Bazley's bounds for two particles on a sphere around a magnetic monopole, with softened dipolar repulsion

Two charged particles on a sphere that is pierced evenly by two flux quanta have H = ½(π₁² + π₂²) + V, with V = 30/(1 + r³) along the chord r, for unit radius. The π are kinetic momenta, every Landau level is kept, and there is no Zeeman term. E is the lowest level with total angular momentum 0, whose states are spatially symmetric.

Bounds are rounded outwards (lower ones down, upper ones up). Gaps come from the printed numbers.

Write the state as f(r) times the free state in the lowest Landau level. On f, H = 1 + K + V, and means ⟨…⟩ have the weight r⁵ on [0, 2]. Here Krᵏ = ¼k(k + 6) rᵏ − k(k + 4) rᵏ⁻², so Kr² = −12 + 4r² and Kr⁴ = −32r² + 10r⁴. ⟨Krᵏ⟩ = 0 and ⟨r⟩ = 12/7 give ⟨r²⟩ = 3, ⟨r³⟩ = 16/3, ⟨r⁴⟩ = 48/5, ⟨r⁵⟩ = 192/11, ⟨r⁶⟩ = 32, ⟨r⁷⟩ = 768/13, ⟨r⁸⟩ = 768/7, ⟨r⁹⟩ = 1024/5 and ⟨r¹¹⟩ = 12288/17.

K has eigenfunctions f₀ = 1, f₁ = 1 − (1/3)r² and f₂ = 1 − (5/6)r² + (5/32)r⁴, at 0, 4 and 10, and ⟨f₁²⟩ = ⟨1 − (2/3)r² + (1/9)r⁴⟩ = 1 − 2 + 16/15 = 1/15 and ⟨f₂²⟩ = ⟨1 − (5/3)r² + (145/144)r⁴ − (25/96)r⁶ + (25/1024)r⁸⟩ = 1 − 5 + 29/3 − 25/3 + 75/28 = 1/84. If P projects on the first n, Schwarz's inequality gives Bazley's V ≥ P(PV⁻¹P)⁻¹P. K plus this smaller operator is an n × n matrix with all other levels untouched, so its levels are lower bounds. V⁻¹ = (1 + r³)/30 needs
⟨f₀|1 + r³|f₀⟩ = ⟨1 + r³⟩ = 1 + 16/3 = 19/3
⟨f₀|1 + r³|f₁⟩ = ⟨1 − (1/3)r² + r³ − (1/3)r⁵⟩ = 1 − 1 + 16/3 − 64/11 = −16/33
⟨f₁|1 + r³|f₁⟩ = ⟨1 − (2/3)r² + r³ + (1/9)r⁴ − (2/3)r⁵ + (1/9)r⁷⟩ = 703/2145
⟨f₀|1 + r³|f₂⟩ = ⟨1 − (5/6)r² + r³ + (5/32)r⁴ − (5/6)r⁵ + (5/32)r⁷⟩ = 8/429
⟨f₁|1 + r³|f₂⟩ = ⟨1 − (7/6)r² + r³ + (125/288)r⁴ − (7/6)r⁵ − (5/96)r⁶ + (125/288)r⁷ − (5/96)r⁹⟩ = −8/143
⟨f₂|1 + r³|f₂⟩ = ⟨1 − (5/3)r² + r³ + (145/144)r⁴ − (5/3)r⁵ − (25/96)r⁶ + (145/144)r⁷ + (25/1024)r⁸ − (25/96)r⁹ + (25/1024)r¹¹⟩ = 11279/204204.
Normalized, V⁻¹ ≈ [[0.2111, −0.06259, 0.005697], [−0.06259, 0.1639, −0.06619], [0.005697, −0.06619, 0.1547]], which is inverted before rounding.
n = 1 gives the level 30/(19/3) ≈ 4.737, but f₁ stays at 4, so only E − 1 ≥ 4.
For n = 2, inverting and adding K gives [[5.3418, 2.0404], [2.0404, 10.8818]], with lowest eigenvalue 8.1118 − √(2.77² + 2.0404²) ≈ 4.671 < 10, so E − 1 ≥ 4.671.
For n = 3, inverting and adding K gives [[5.4288, 2.4094, 0.8313], [2.4094, 12.4474, 3.5268], [0.8313, 3.5268, 17.9449]], with lowest eigenvalue 4.676 < 18, so E − 1 ≥ 4.675.

Rayleigh–Ritz in the same functions gives upper bounds. Here are the bounds on E − 1, with gaps relative to V's shift of this level, about 4.68.
n | lower | upper | gap
1 | 4.000 | 5.441 | 31%
2 | 4.671 | 4.685 | 0.30%
4 | 4.676195 | 4.676223 | 0.00060%
8 | 4.6762141575 | 4.6762141615 | 8.5×10⁻⁸%
Altogether 5.6762141575 ≤ E ≤ 5.6762141615.